Periodic minorants for the fluxonium potential 0.25φ² + 4 cos φ

A Josephson junction shunted by an inductor, at half a flux quantum, has H = 4n² + V in units of its charging energy, with V = 0.25φ² + 4 cos φ. Here n = −i d/dφ, and φ runs over the whole line. Bound the two lowest levels, E₀ and E₁.

Bounds, including those on π² and E₁ − E₀, are rounded outwards (lower ones down, upper ones up). Gaps come from the printed numbers.

Replacing the cosine by −4 leaves an oscillator of frequency 2, so E₀ ≥ −3.00 and E₁ ≥ −1.00. To do better, take a whole number M, put z = cos(φ/M), and keep the first J of the positive terms in φ² = M²[2(1 − z) + (1/3)(1 − z)² + (4/45)(1 − z)³ + …], for |φ| ≤ πM. Neumann cuts at ±πM only lower the levels, so in each parity the lesser of the inner level and the least V outside is a lower bound. With M = 2, V > 5.8 outside, as π² > 9.8, and J = 1 gives V ≥ 8z² − 2z − 2 inside. The inner problem's lowest even and odd states ψ have the sign of a factor G, so μₜ = ∫zᵗGψ dφ are moments of a positive measure (Handy and Bessis). Write (H − E)Gh(z) = GR, with primes for d/dz. Then ∫GRψ dφ = 0 is their recursion.
For E₀, with G = 1 and μ₀ = 1:
  R = (z² − 1)h″ + zh′ + (8z² − 2z − 2 − E)h
  8μₜ₊₂ − 2μₜ₊₁ + [(t² − 2) − E]μₜ − t(t − 1)μₜ₋₂ = 0
  μ₂ = 0.25 + 0.125E + 0.25μ₁
  μ₃ = (2 + E + 6μ₁ + 4Eμ₁)/32
  μ₄ = (26 + E + 2E² − 2μ₁ + 8Eμ₁)/128
At E = 0.27,
  h = −z⁶ + 1.6z⁵ + 6z⁴ − 5.8z³ − 15.9z² + 5.9z + 13.96
  h′ = −6z⁵ + 8z⁴ + 24z³ − 17.4z² − 31.8z + 5.9
  h″ = −30z⁴ + 32z³ + 72z² − 34.8z − 31.8
  R = −8z⁸ + 14.8z⁷ + 11.07z⁶ − 22.032z⁵ − 3.22z⁴ + 7.966z³ + 0.373z² − 0.613z + 0.1108
R is positive for −1 < z < 1, with minimum 0.026 at z ≈ −0.484. As h > 0 too, the local energy E + R/h exceeds E, and E₀ > 0.27 (Barta).
For E₁, with G = sin(φ/4) and μ₀ = 1:
  R = (z² − 1)h″ + (2z + 1)h′ + (8z² − 2z − 1.75 − E)h
  8μₜ₊₂ − 2μₜ₊₁ + [0.25(4t² + 4t − 7) − E]μₜ + tμₜ₋₁ − t(t − 1)μₜ₋₂ = 0
  μ₂ = (7 + 4E + 8μ₁)/32
  μ₃ = (−9 + 4E + 4μ₁ + 16Eμ₁)/128
  μ₄ = (119 − 32E + 16E² − 384μ₁ + 64Eμ₁)/1024
At E = 0.44,
  h = −z⁶ + 100z⁵ + 110z⁴ − 430z³ − 496z² + 630z + 740
  h′ = −6z⁵ + 500z⁴ + 440z³ − 1290z² − 992z + 630
  h″ = −30z⁴ + 2000z³ + 1320z² − 2580z − 992
  R = −8z⁸ + 802z⁷ + 640.19z⁶ − 885z⁵ − 618.9z⁴ + 253.7z³ + 160.24z² − 11.7z + 1.4
R is positive for −1 < z < 1, with minimum 1.2 at z ≈ 0.0341. Also h > 0, so E₁ > 0.44.

The table has the best bounds found for other M and J too, each with an exactly checked h. Diagonalization guides the choice of M, E and the highest moment, and the times leave out the lower orders run first. The gap is from E₀'s lower bound to its best upper bound, which is given below, relative to E₁ − E₀ ≈ 0.237.

M | J | highest moment in either parity | E₀ ≥ | E₁ ≥ | gap | seconds
2 | 1 | 12 | 0.29 | 0.46 | 1.7 | 0.2
2 | 2 | 12 | 0.55 | 0.76 | 0.60 | 0.2
3 | 1 | 16 | 0.51 | 0.72 | 0.77 | 0.3
3 | 3 | 16 | 0.6859 | 0.9214 | 0.030 | 0.3
4 | 4 | 24 | 0.69285 | 0.93000 | 0.0011 | 0.7
5 | 8 | 40 | 0.693112417 | 0.930331648 | 2.2×10⁻⁷ | 3

For M = 3 and J = 3 the potential is 15.8z³ + 1.35z² − 18.6z + 5.45. Moments up to z⁴, z⁸, z¹² and z¹⁶ give E₀ ≥ −1.7, 0.17, 0.678 and 0.6859.

From above, a Gaussian of variance v, and φ times it, have the energies
  1/v + 0.25v + 4 exp(−0.5v)
  3/v + 0.75v + 4(1 − v) exp(−0.5v)

oscillator states of each parity | v | E₀ ≤ | E₁ ≤
1 | 4 | 1.80 | 2.13
4 | 1 | 0.69360 | 0.93083
12 | 1 | 0.693112468 | 0.930331712
45 | 0.8 | 0.693112468 | 0.930331712

So the best bounds put the transition energy E₁ − E₀ in [0.237219180, 0.237219295].